Weighted cluster bounds for the t–J model on a chain with triangles and four sites per cell at n = 7/8

Spin-½ electrons move on an infinite one-dimensional lattice with sites A, B, C and D in each cell, and the operators c are projected so that no site is doubly occupied. Each cell's bonds, with the far end's cell offset in brackets, are of four types:
  α: A–B
  β: A–C
  γ: A–D, A–D(1)
  δ: B–D, B–D(1)
Coordination numbers are 4 for A and D, 3 for B, and 1 for C.

  H = Σ_bonds [−t T_ij + J(S_i·S_j − (1/4) n_i n_j)],

with T_ij = Σ_σ (c†_iσ c_jσ + h.c.), n_i = n_i↑ + n_i↓ and S_i the spin at i. Here t = −1 and J = 0.5. There are n = 7/8 electrons per site, or 7/2 per cell, and e is the ground-state energy per site. How well do clusters of 2 to 10 sites bound e from below?

Bounds are rounded outwards (lower ones down, upper ones up), and levels are rounded down unless marked “about”. Unless stated otherwise, gaps and percentages come from the printed numbers.

Single bonds. Sharing each site's terms equally among its bonds writes H − μ Σ n_i, with μ = 2, as a sum of two-site operators h.
  α, 1 per cell (1 = A, 2 = B): h = T_12 + 0.5 S_1·S_2 − 0.125 n_1 n_2 − 0.5 n_1 − (2/3) n_2. With N = 0 to 2 electrons the lowest levels are 0, −7/12 − (1/12)√145 ≥ −1.5868 and −5/3.
  β, 1 per cell (1 = A, 2 = C): h = T_12 + 0.5 S_1·S_2 − 0.125 n_1 n_2 − 0.5 n_1 − 2 n_2. The levels are 0, −2.5 and −3.
  γ, 2 per cell (1 = A, 2 = D): h = T_12 + 0.5 S_1·S_2 − 0.125 n_1 n_2 − 0.5(n_1 + n_2). The levels are 0, −1.5 and −1.5.
  δ, 2 per cell (1 = B, 2 = D): h = T_12 + 0.5 S_1·S_2 − 0.125 n_1 n_2 − (2/3) n_1 − 0.5 n_2. The levels are 0, −7/12 − (1/12)√145 ≥ −1.5868 and −5/3.
A cell has ⟨Σ n_i⟩ = 3.5, so e ≥ [−1.6667 − 3 + 2 × (−1.5) + 2 × (−1.6667) + 2 × 3.5]/4 ≥ −1.0001.

Upper bounds come from trial states. Uncorrelated sites, filled at random, have energy −147/1024. A Fermi sea with one fixed spin direction on each site in a doubled cell (a net spin of 0.10 per site, densities that differ by up to 0.33 on equivalent sites) gives e ≤ −0.4799. Matrix-product states of bond dimension 16, 40 and 100 give e ≤ −0.6260, −0.6289 and −0.6295. A gap is the distance from a lower bound to −0.6295, relative to the energy −147/1024 + 0.6295 ≈ 0.4859 gained over the uncorrelated sites.

Anderson's clusters. Averaging a ground state over the lattice's symmetries keeps its energy and gives equivalent terms equal means. So if a cluster operator h has the same total coefficient, for each type of term, as one cell of H − μ Σ n_i, then 4e − 3.5μ = ⟨h⟩, which is at least the lowest level λ of h over all sectors of particle number and Sᶻ. Each bound has its own best μ, and a cluster's means refer to a mixture of the lowest states of h with the right density. Several clusters (I, II, …) may share h, and then their λ add. In equal sharing, each of them counts once for every symmetric copy that it has per cell. The table gives the lower bound on e when each total is shared equally, and when the shares are optimized. Sites are named by position, so B1 is site B of cell 1.
row | sites | shape | bonds | largest sector | equal weights | optimized | gap | seconds
(a) | A0 B0 D0; A0 B0 C0 | triangle; path | 1α 1γ 1δ; 1α 1β | 6 | −0.7749 | −0.7185 | 18% | <0.1
(b) | A0 B0 C0 D0 | triangle, one dangling site | 1α 1β 1γ 1δ | 12 | −0.7170 | −0.7170 | 18% | <0.1
(c) | A0 B0 C0 D0 D1 | two triangles, one dangling site | 1α 1β 2γ 2δ | 30 | −0.6740 | −0.6740 | 9.2% | <0.1
(d) | A0 B0 C0 A1 B1 D1 | two triangles, one dangling site | 2α 1β 2γ 2δ | 90 | −0.6974 | −0.6938 | 13% | 0.1
(e) | A0 B0 C0 D0 B1 D1 | two triangles, two dangling sites | 1α 1β 2γ 3δ | 90 | −0.6916 | −0.6674 | 7.8% | 0.2
(f) | A0 B0 C0 D0 A1 B1 D1 | three triangles, one dangling site | 2α 1β 3γ 3δ | 210 | −0.6792 | −0.6601 | 6.3% | 0.4
(g) | A0 B0 C0 D0 A1 B1 D1 D2 | four triangles, one dangling site | 2α 1β 4γ 4δ | 560 | −0.6687 | −0.6504 | 4.3% | 0.9
(h) | A0 B0 C0 D0 A1 B1 C1 D1 D2 | four triangles, two dangling sites | 2α 2β 4γ 4δ | 1680 | −0.6595 | −0.6488 | 4.0% | 0.8
(i) | A0 B0 D0 A1 B1 C1 D1 A2 B2 D2 | five triangles, one dangling site | 3α 1β 5γ 5δ | 4200 | −0.6685 | −0.6444 | 3.1% | 24
(j) | A0 B0 C0 D0 A1 B1 C1 D1 B2 D2 | four triangles, three dangling sites | 2α 2β 4γ 5δ | 4200 | −0.6664 | −0.6455 | 3.3% | 19
With equal weights (d), (e), (f), (i) and (j) each lose to some smaller cluster. Optimized, (g) with 8 sites beats every equal-weight row.

Number the sites as listed, from 1. Row (a) has bonds α 12, γ 13, δ 23 in I and α 12, β 13 in II. Its optimized weights, at μ = 1.87, round to
  h on I = 0.96 T_12 + 2 T_13 + 2 T_23 + 0.94 S_1·S_2 + S_1·S_3 + S_2·S_3 − 0.57 n_1 n_2 − 0.25 n_1 n_3 − 0.25 n_2 n_3 − 1.54 n_1 − 1.45 n_2 − 1.87 n_3.
  h on II = 0.04 T_12 + T_13 − 0.44 S_1·S_2 + 0.5 S_1·S_3 + 0.445 n_1 n_2 − 0.125 n_1 n_3 − 0.33 n_1 − 0.42 n_2 − 1.87 n_3.
With 0, 1, 2, … electrons the lowest levels are about 0.00, −4.11, −6.698, −6.695 on I; 0.00, −2.36, −2.726, −2.722 on II. The proved minima give e ≥ [−6.6976 − 2.7258 + 1.87 × 3.5]/4 = −0.7196. A separate certificate, not shown, has less rounded coefficients, and its own minima over all particle numbers give −0.7185.

Row (h) has bonds α 12 56, β 13 57, γ 14 18 58 59, δ 24 28 68 69. In its certificate, at μ = 1.4, h is the sum over rows of the coefficient times the average of the operators.
operators | equal share | mean at equal shares (uncertified) | optimized coefficient, rounded
T_ij on γ bonds, total 2:
  T_14, T_59 | 1/2 | −0.17 | 0.81
  T_18, T_58 | 1/2 | −0.34 | 1.19
T_ij on δ bonds, total 2:
  T_24, T_69 | 1/2 | −0.21 | 0.81
  T_28, T_68 | 1/2 | −0.40 | 1.19
S_i·S_j on γ bonds, total 1:
  S_1·S_4, S_5·S_9 | 1/2 | −0.14 | 0.35
  S_1·S_8, S_5·S_8 | 1/2 | −0.09 | 0.65
n_i n_j on γ bonds, total −0.25:
  n_1 n_4, n_5 n_9 | 1/2 | 0.76 | −0.77
  n_1 n_8, n_5 n_8 | 1/2 | 0.57 | 0.52
S_i·S_j on δ bonds, total 1:
  S_2·S_4, S_6·S_9 | 1/2 | −0.39 | 0.31
  S_2·S_8, S_6·S_8 | 1/2 | −0.10 | 0.69
n_i n_j on δ bonds, total −0.25:
  n_2 n_4, n_6 n_9 | 1/2 | 0.73 | −0.48
  n_2 n_8, n_6 n_8 | 1/2 | 0.54 | 0.23
n_i on D, total −1.4:
  n_4, n_9 | 2/3 | 0.90 | 0.51
  n_8 | 1/3 | 0.70 | −1.91
The terms that leave no choice add (T_12 + T_56)/2 + (T_13 + T_57)/2 + 0.5(S_1·S_2 + S_5·S_6)/2 − 0.125(n_1 n_2 + n_5 n_6)/2 + 0.5(S_1·S_3 + S_5·S_7)/2 − 0.125(n_1 n_3 + n_5 n_7)/2 − 1.4(n_1 + n_5)/2 − 1.4(n_2 + n_6)/2 − 1.4(n_3 + n_7)/2.
The levels are about 0.00, −2.56, −3.85, −5.07, −6.01, −6.64, −7.19, −7.496, −7.495, −7.27. The proved minimum gives e ≥ [−7.4964 + 1.4 × 3.5]/4 = −0.6491. A separate certificate with less rounded coefficients gives −0.6488. Equal weights let ⟨S_2·S_8⟩ exceed ⟨S_2·S_4⟩ by 0.29, and the optimum brings both to about −0.23.

Reweighting (h) gains 0.0107, or 36% of its gap at equal weights. By the unrounded bounds of separate runs, reweighting only S_i·S_j gives 73% of that gain, only n_i gives 63%, only n_i n_j gives 62% and only T_ij gives 47%. Reweighting all but S_i·S_j gives 70%, all but n_i gives 98%, all but n_i n_j gives 99% and all but T_ij gives 86%.

The gap 0.0193 of (h) splits among the terms of H by the difference of their uncertified means:
term | coefficient per site | mean in the bound | in the best trial state | part of the gap
T_ij on α bonds | 0.25 | −0.2975 | −0.2906 | 0.0017
T_ij on β bonds | 0.25 | −0.1133 | −0.1147 | −0.0004
T_ij on γ bonds | 0.5 | −0.2307 | −0.2223 | 0.0042
T_ij on δ bonds | 0.5 | −0.3052 | −0.2883 | 0.0085
S_i·S_j on α bonds | 0.125 | 0.1069 | 0.0954 | −0.0014
S_i·S_j on β bonds | 0.125 | −0.5554 | −0.5627 | −0.0009
S_i·S_j on γ bonds | 0.25 | −0.1229 | −0.1113 | 0.0029
S_i·S_j on δ bonds | 0.25 | −0.2343 | −0.2144 | 0.0050
Four smaller terms, not listed, make up −0.0003.

Result: −0.6444 ≤ e ≤ −0.6295, a gap of 3.1%. The lower bound comes from row (i), by a separate certificate that is not shown. The best mean-field energy found, −0.4799, is too high by 0.1496 to 0.1645.